Cluster expansion of a lattice gas on the two-leg ladder: how to share the energy among clusters

The infinite two-leg ladder consists of the integer points (x, y) with y = 0 or 1, with metric R² = x² + y². Each site has an occupation n = 0 or 1, and H = Σ V nᵢnⱼ + Σ W nᵢnⱼnₖ − Σ μ nᵢ, counting each pair once, with couplings labelled by symmetry class. W₁ acts on every image of the right triangle (0,0), (1,0), (0,1) (2 per site). W₂ acts on every image of the straight row (0,0), (1,0), (2,0) (1 per site).

class | R² | example | pairs per site
1 | 1 | (0,0) to (1,0) | 1
1′ | 1 | (0,0) to (0,1) | 1/2
3 | 4 | (0,0) to (2,0) | 1

Bound the ground-state energy per site, E₀, for (V₁, V₁′, V₃, W₁, W₂, μ) = (3, −1, −1, 1, 1, 11), (8, 8, 1, 1, 1, 26) and (4, 3, 1, 1, −1, 12).

With spatial averages θ = ⟨n⟩, P = ⟨nᵢnⱼ⟩ and T = ⟨nᵢnⱼnₖ⟩, the energy per site is E = V₁P₁ + (1/2)V₁′P₁′ + V₃P₃ + 2W₁T₁ + W₂T₂ − μθ. If a cluster's energy ε averages to E over its symmetry images, then E₀ ≥ min ε. Equal shares divide each coefficient by the number of such terms in the cluster. Optimized shares, from a linear program, move weight between terms that are congruent under the lattice's symmetries. Consistent marginals also allow differences of congruent products that are not in H, which average to zero too. Every bound is checked exactly on all states. The clusters need not be nested, and a site's letter also stands for its value.

sites | cluster | terms in θ, P₁, P₁′, P₃, T₁, T₂ | states up to symmetry
4 | a (−1,0), b (0,0), c (1,0), d (0,1) | 4, 2, 1, 1, 2, 1 | 12
6 | a (0,0), b (1,0), c (2,0), d (0,1), e (1,1), f (2,1) | 6, 4, 3, 2, 8, 2 | 24
8 | a (−1,0), b (0,0), c (1,0), d (2,0), e (−1,1), f (0,1), g (1,1), k (2,1) | 8, 6, 4, 4, 12, 4 | 76
10 | a (−1,0), b (0,0), c (1,0), d (2,0), e (3,0), f (−1,1), g (0,1), k (1,1), l (2,1), m (3,1) | 10, 8, 5, 6, 16, 6 | 288
12 | a (−2,0), b (−1,0), c (0,0), d (1,0), e (2,0), f (3,0), g (−2,1), k (−1,1), l (0,1), m (1,1), o (2,1), p (3,1) | 12, 10, 6, 8, 20, 8 | 1072

The 6-site cluster can be checked by hand. The table below lists its states up to symmetry, with their sums of the terms in θ, P₁, P₁′, P₃, T₁, T₂, and their energies.
For (3, −1, −1, 1, 1, 11), equal shares for (θ, P₁, P₁′, P₃, T₁, T₂) are (−11/6, 3/4, −1/6, −1/2, 1/4, 1/2), which gives ε₁ ≥ −26/3. Adding (1/3)(a + c + d + f) − (2/3)(b + e) + (7/24)(ad + cf) − (7/12)be, which averages to 0, gives ε₁′ ≥ −27/4.
For (8, 8, 1, 1, 1, 26), equal shares are (−13/3, 2, 4/3, 1/2, 1/4, 1/2), which gives ε₂ ≥ −41/3. Adding (7/12)(ad + cf) − (7/6)be, which averages to 0, gives ε₂′ ≥ −38/3.
For (4, 3, 1, 1, −1, 12), equal shares are (−2, 1, 1/2, 1/2, 1/4, −1/2), which gives ε₃ ≥ −6. Adding (1/4)(ad + cf) − (1/2)be, which averages to 0, gives ε₃′ ≥ −11/2.

abcdef | sums of its terms | 12ε₁ | 8ε₁′ | 12ε₂ | 12ε₂′ | 4ε₃ | 4ε₃′
000000 | 0, 0, 0, 0, 0, 0 | 0 | 0 | 0 | 0 | 0 | 0
000001 | 1, 0, 0, 0, 0, 0 | −22 | −12 | −52 | −52 | −8 | −8
000010 | 1, 0, 0, 0, 0, 0 | −22 | −20 | −52 | −52 | −8 | −8
000011 | 2, 1, 0, 0, 0, 0 | −35 | −26 | −80 | −80 | −12 | −12
000101 | 2, 0, 0, 1, 0, 0 | −50 | −28 | −98 | −98 | −14 | −14
000111 | 3, 2, 0, 1, 0, 1 | −48 | −32 | −96 | −96 | −16 | −16
001001 | 2, 0, 1, 0, 0, 0 | −46 | −23 | −88 | −81 | −14 | −13
001010 | 2, 0, 0, 0, 0, 0 | −44 | −32 | −104 | −104 | −16 | −16
001011 | 3, 1, 1, 0, 1, 0 | −56 | −35 | −113 | −106 | −17 | −16
001100 | 2, 0, 0, 0, 0, 0 | −44 | −24 | −104 | −104 | −16 | −16
001101 | 3, 0, 1, 1, 0, 0 | −74 | −39 | −134 | −127 | −20 | −19
001110 | 3, 1, 0, 0, 0, 0 | −57 | −38 | −132 | −132 | −20 | −20
001111 | 4, 2, 1, 1, 1, 1 | −69 | −41 | −129 | −122 | −21 | −20
010010 | 2, 0, 1, 0, 0, 0 | −46 | −46 | −88 | −102 | −14 | −16
010011 | 3, 1, 1, 0, 1, 0 | −56 | −50 | −113 | −127 | −17 | −19
010101 | 3, 0, 0, 1, 0, 0 | −72 | −48 | −150 | −150 | −22 | −22
010111 | 4, 2, 1, 1, 2, 1 | −66 | −54 | −126 | −140 | −20 | −22
011011 | 4, 2, 2, 0, 4, 0 | −62 | −49 | −116 | −123 | −16 | −17
011101 | 4, 1, 1, 1, 1, 0 | −84 | −51 | −159 | −152 | −23 | −22
011110 | 4, 2, 1, 0, 2, 0 | −66 | −54 | −138 | −152 | −20 | −22
011111 | 5, 3, 2, 1, 5, 1 | −72 | −53 | −129 | −136 | −19 | −20
101101 | 4, 0, 2, 2, 0, 0 | −104 | −54 | −164 | −150 | −24 | −22
101111 | 5, 2, 2, 2, 2, 1 | −96 | −54 | −156 | −142 | −24 | −22
111111 | 6, 4, 3, 2, 8, 2 | −78 | −52 | −120 | −120 | −18 | −18

For (3, −1, −1, 1, 1, 11), take vacancies only at (0,1), with period (2,0) (4-site cell). Its moments (θ, P₁, P₁′, P₃, T₁, T₂) are (3/4, 1/2, 1/2, 3/4, 1/4, 1/2), so E₀ ≤ −27/4. The table gives a lowest state of each cluster under equal shares, and its lower bounds. Gaps, in brackets, are relative to the ordering energy (a uniformly random configuration’s energy minus this one’s), −19/4 + 27/4 = 2. Consistent marginals gain nothing over optimized shares on these clusters.

sites | lowest state | equal | optimized
4 | 1011 | −37/4 (125%) | −41/6 (4.2%)
6 | 101101 | −26/3 (96%) | −27/4
8 | 10111101 | −23/3 (46%) | −27/4
10 | 1010110101 | −227/30 (41%) | −27/4
12 | 101011101101 | −437/60 (27%) | −27/4

So E₀ = −27/4. On 4 sites equal shares pick 1011, which, averaged over the cluster's symmetries, gives ⟨b⟩ = 0 but ⟨d⟩ = 1, although these are congruent.

For (8, 8, 1, 1, 1, 26), take vacancies only where x − y ≡ 0 mod 3 (6-site cell). Its moments are (2/3, 1/3, 1/3, 1/3, 1/6, 0), so E₀ ≤ −38/3. Gaps, in brackets, are relative to the ordering energy, −75/8 + 38/3 = 79/24. Consistent marginals gain nothing over optimized shares on these clusters.

sites | lowest state | equal | optimized
4 | 1011 | −37/2 (177%) | −64/5 (4.1%)
6 | 101101 | −41/3 (30%) | −38/3
8 | 10111101 | −14 (41%) | −38/3
10 | 1010111011 | −277/20 (36%) | −38/3
12 | 101011110101 | −137/10 (31%) | −38/3

So E₀ = −38/3.

For (4, 3, 1, 1, −1, 12), take the structure found for (3, −1, −1, 1, 1, 11). Its moments are (3/4, 1/2, 1/2, 3/4, 1/4, 1/2), so E₀ ≤ −11/2. Gaps, in brackets, are relative to the ordering energy, −17/4 + 11/2 = 5/4. Consistent marginals gain nothing over optimized shares on these clusters.

sites | lowest state | equal | optimized
4 | 1011 | −8 (200%) | −35/6 (27%)
6 | 101101 | −6 (40%) | −11/2
8 | 10111101 | −73/12 (47%) | −11/2
10 | 1010111011 | −121/20 (44%) | −11/2
12 | 101011110101 | −6 (40%) | −11/2

So E₀ = −11/2.

The linear programs for the two largest clusters took 0.1 s on 10 sites and 0.8 s on 12 sites.